Periodic minorants for the fluxonium potential 0.125φ² + 16 cos φ − 1.6 cos 2φ

A Josephson junction shunted by an inductor, at half a flux quantum, has H = 4n² + V in units of its charging energy, with V = 0.125φ² + 16 cos φ − 1.6 cos 2φ. Here n = −i d/dφ, and φ runs over the whole line. Bound the two lowest levels, E₀ and E₁.

Bounds, including those on π² and E₁ − E₀, are rounded outwards (lower ones down, upper ones up). Gaps come from the printed numbers, and keep two significant digits.

Replacing the cosines by −17.6 leaves an oscillator of frequency √2, so E₀ ≥ −16.90 and E₁ ≥ −15.48. To do better, take a whole number M, put z = cos(φ/M), and keep the first J of the positive terms in φ² = M²[2(1 − z) + (1/3)(1 − z)² + (4/45)(1 − z)³ + …], for |φ| ≤ πM. Neumann cuts at ±πM only lower the levels, so in each parity the lesser of the inner level and the least V outside is a lower bound. With M = 4, V > 2 outside, as π² > 9.8, and J = 1 gives V ≥ −204.8z⁸ + 409.6z⁶ − 128z⁴ − 76.8z² − 4z + 18.4 inside. The inner problem's lowest even and odd states ψ have the sign of a factor G, so μₜ = ∫zᵗGψ dφ are moments of a positive measure (Handy and Bessis). Write (H − E)Gh(z) = GR, with primes for d/dz. Then ∫GRψ dφ = 0 is their recursion.
For E₀, with G = 1 and μ₀ = 1:
  R = (0.25z² − 0.25)h″ + 0.25zh′ + (−204.8z⁸ + 409.6z⁶ − 128z⁴ − 76.8z² − 4z + 18.4 − E)h
  −204.8μₜ₊₈ + 409.6μₜ₊₆ − 128μₜ₊₄ − 76.8μₜ₊₂ − 4μₜ₊₁ + [0.05(5t² + 368) − E]μₜ − 0.25t(t − 1)μₜ₋₂ = 0
  μ₈ = (92 − 5E − 20μ₁ − 384μ₂ − 640μ₄ + 2048μ₆)/1024
  μ₉ = (373μ₁ − 20Eμ₁ − 80μ₂ − 1536μ₃ − 2560μ₅ + 8192μ₇)/4096
  μ₁₀ = (363 − 20E − 80μ₁ − 1342μ₂ − 10Eμ₂ − 40μ₃ − 3328μ₄ + 6912μ₆)/2048
At E = −12,
  h = z⁸ + 20z⁷ − 20z⁶ − 30z⁵ + 36z⁴ − 5z³ − z² − 1.5z + 0.68
  h′ = 8z⁷ + 140z⁶ − 120z⁵ − 150z⁴ + 144z³ − 15z² − 2z − 1.5
  h″ = 56z⁶ + 840z⁵ − 600z⁴ − 600z³ + 432z² − 30z − 2
  R = −204.8z¹⁶ − 4096z¹⁵ + 4505.6z¹⁴ + 14336z¹³ − 15692.8z¹² − 13824z¹¹ + 17433.6z¹⁰ + 559.2z⁹ − 3654.464z⁸ + 3262.6z⁷ − 3040.272z⁶ − 877.5z⁵ + 1398.16z⁴ + 105.95z³ − 185.624z² − 41.195z + 21.172
R is positive for −1 < z < 1, with minimum 0.045 at z ≈ 0.718. As h > 0 too, the local energy E + R/h exceeds E, and E₀ > −12 (Barta).
For E₁, with G = sin(φ/8) and μ₀ = 1:
  R = (0.25z² − 0.25)h″ + (0.5z + 0.25)h′ + (−204.8z⁸ + 409.6z⁶ − 128z⁴ − 76.8z² − 4z + 18.4625 − E)h
  −204.8μₜ₊₈ + 409.6μₜ₊₆ − 128μₜ₊₄ − 76.8μₜ₊₂ − 4μₜ₊₁ + [0.0125(20t² + 20t + 1477) − E]μₜ + 0.25tμₜ₋₁ − 0.25t(t − 1)μₜ₋₂ = 0
  μ₈ = (1477 − 80E − 320μ₁ − 6144μ₂ − 10240μ₄ + 32768μ₆)/16384
  μ₉ = (20 + 1517μ₁ − 80Eμ₁ − 320μ₂ − 6144μ₃ − 10240μ₅ + 32768μ₇)/16384
  μ₁₀ = (2914 − 160E − 600μ₁ − 10691μ₂ − 80Eμ₂ − 320μ₃ − 26624μ₄ + 55296μ₆)/16384
At E = −11,
  h = z⁸ − 3.6z⁶ + 2.4z⁵ + 2z⁴ − 2.85z³ + 1.33z² − 0.3004z + 0.03147
  h′ = 8z⁷ − 21.6z⁵ + 12z⁴ + 8z³ − 8.55z² + 2.66z − 0.3004
  h″ = 56z⁶ − 108z⁴ + 48z³ + 24z² − 17.1z + 2.66
  R = −204.8z¹⁶ + 1146.88z¹⁴ − 491.52z¹³ − 2012.16z¹² + 1566.72z¹¹ + 930.816z¹⁰ − 1417.03808z⁹ + 606.265444z⁸ + 73.83616z⁷ − 478.414888z⁶ + 332.6412z⁵ + 4.15284z⁴ − 84.767405z³ + 31.827329z² − 4.186615z + 0.187084875
R is positive for −1 < z < 1, with minimum 1.4×10⁻⁴ at z ≈ 0.724. Also h > 0, so E₁ > −11.

The table has the best bounds found for other M and J too, each with an exactly checked h. Diagonalization guides the choice of M, E and the highest moment, and the times leave out the lower orders run first. The gap is from E₀'s lower bound to its best upper bound, which is given below, relative to E₁ − E₀ ≈ 6.82×10⁻⁴.

M | J | highest moment in either parity | E₀ ≥ | E₁ ≥ | gap | seconds
4 | 1 | 32 | −10.194 | −10.193 | 110 | 1
4 | 2 | 40 | −10.1288 | −10.1281 | 10 | 3
5 | 1 | 40 | −10.168 | −10.168 | 68 | 3
5 | 3 | 48 | −10.12196 | −10.12128 | 0.39 | 4
6 | 4 | 64 | −10.1217023 | −10.1210228 | 0.0094 | 11
7 | 8 | 80 | −10.1216958720 | −10.1210157 | 8.5×10⁻⁶ | 26

For M = 5 and J = 3 the potential is (−294912z¹⁰ + 737280z⁸ − 645120z⁶ + 92160z⁵ + 230400z⁴ − 115300z³ − 28125z² + 25500z + 3301)/360. Moments up to z¹², z¹⁶, z²⁰, z²⁴, z³², z⁴⁰ and z⁴⁸ give E₀ ≥ −16.3, −11.6, −11.08, −10.38, −10.1277, −10.12220 and −10.12196.

From above, a Gaussian of variance v, and φ times it, have the energies
  1/v + 0.125v + 16 exp(−0.5v) − 1.6 exp(−2v)
  3/v + 0.375v + 16(1 − v) exp(−0.5v) − 1.6(1 − 4v) exp(−2v)

oscillator states of each parity | v | E₀ ≤ | E₁ ≤
1 | 6 | 1.72 | −1.23
4 | 0.8 | −9.99 | −9.98
12 | 0.6 | −10.12169557 | −10.1210137
45 | 1 | −10.1216958662 | −10.1210141

So the best bounds put the transition energy E₁ − E₀ in [0.00068016, 0.00068178].